C–H stretches of ketene with 2 quanta

In ketene (SMILES C=C=O), take 2 C–H bonds that share their C atom, and no other motion. With Δrᵢ a bond's extension and Morse parameters a = 1.9 Å⁻¹, let xᵢ = aᵢΔrᵢ ∈ ℝ, pᵢ = −i∂/∂xᵢ and yᵢ = 1 − exp(−xᵢ). Masses, angles and B3LYP/def2-SVP force constants, rounded, give in cm⁻¹

H = 65.5(p₁² + p₂²) − 5.18p₁p₂ + 40100(y₁² + y₂²) + 160y₁y₂.

With eigenvalues E₀ ≤ E₁ ≤ … counted by multiplicity, enclose the cluster E₃ to E₅, in which the bonds share 2 quanta. All claims are about this model, not about experiment.

Bounds, including derived ones and the highest Ritz value, are rounded outwards (lower ones down, upper ones up), and the fraction paid for each cross term is rounded up. Percentages come from the printed numbers.

Uncoupled, the Morse levels are 3241.327(v + ½) − 65.5(v + ½)². In products of those states the cluster's diagonal energies are 9298.6 for |20⟩, |02⟩; 9429.8 for |11⟩. Moving one quantum gives elements such as ⟨20|H|11⟩ = −78.2; for harmonic bonds 1 and 2 with a single quantum it would be −2.59·24.74 + 80/24.74 = −60.8, where 24.74 is √(40100/65.5). The eigenvalues of this block are the usual local-mode estimate, and are not bounds.

To count levels, pay for each cross term out of its two squares (2|ab| ≤ a² + b²). That leaves 0.96 of the pᵢ² terms and 0.998 of the yᵢ² terms, so H is at least a sum of Morse oscillators with levels 3172.661(v + ½) − 62.88(v + ½)². It gives E₃ ≥ 9109.2, which is 123 too low. But it has just 6 states with at most 2 quanta, and the lowest of the others, |03⟩, proves E₆ ≥ 11904.6.

That is 2412 above the highest Ritz value in those 6 products, 9492.78, so Temple's inequality, with that Ritz vector's variance, gives E₅ ≥ 9486.65. For the other levels it would divide by spacings inside the cluster. Lehmann's method needs only the outer gap: if (H − λ)(H − 11904.6) is negative on a j-dimensional space, then E_(6−j) > λ. The table gives the distance between Lehmann's and Ritz's bounds before rounding, for three levels and for the widest in the cluster, which is also given relative to the cluster's spread of 259.

quanta in the basis | functions | E₀ | E₃ | E₅ | widest | widest/spread | time
≤ 2 | 6 | 0.040 | 5.1 | 6.1 | 6.1 | 2.4% | 20 ms
≤ 4 | 15 | 0.00022 | 0.91 | 0.37 | 0.91 | 0.35% | 20 ms
≤ 6 | 28 | 3.5×10⁻⁶ | 0.0096 | 0.0059 | 0.0096 | 0.0037% | 20 ms
≤ 8 | 45 | 1.6×10⁻⁷ | 0.00020 | 0.00016 | 0.00022 | 8.5×10⁻⁵% | 30 ms

The best enclosures are 3207.96157 ≤ E₀ ≤ 3207.96158 and the following. The last column is the Ritz state's weight on products with all quanta in one bond, uncertified.

level | enclosure | block's eigenvalue | which is | weight
E₃ | [9231.74619, 9231.74640] | 9233.79 | too high | 0.76
E₄ | [9298.78261, 9298.78284] | 9300.86 | too high | 1.00
E₅ | [9490.26640, 9490.26657] | 9492.28 | too high | 0.24

The same calculation encloses the lower clusters. The lowest 2 levels of a cluster span [114.41, 114.42] with 1 quantum and [67.036, 67.037] with 2. So for these C–H bonds the span provably shrinks from 1 to 2 quanta.

Gaps and ratios use the printed bounds unless stated. Intermediate decimals and uncertified values are each rounded from full precision.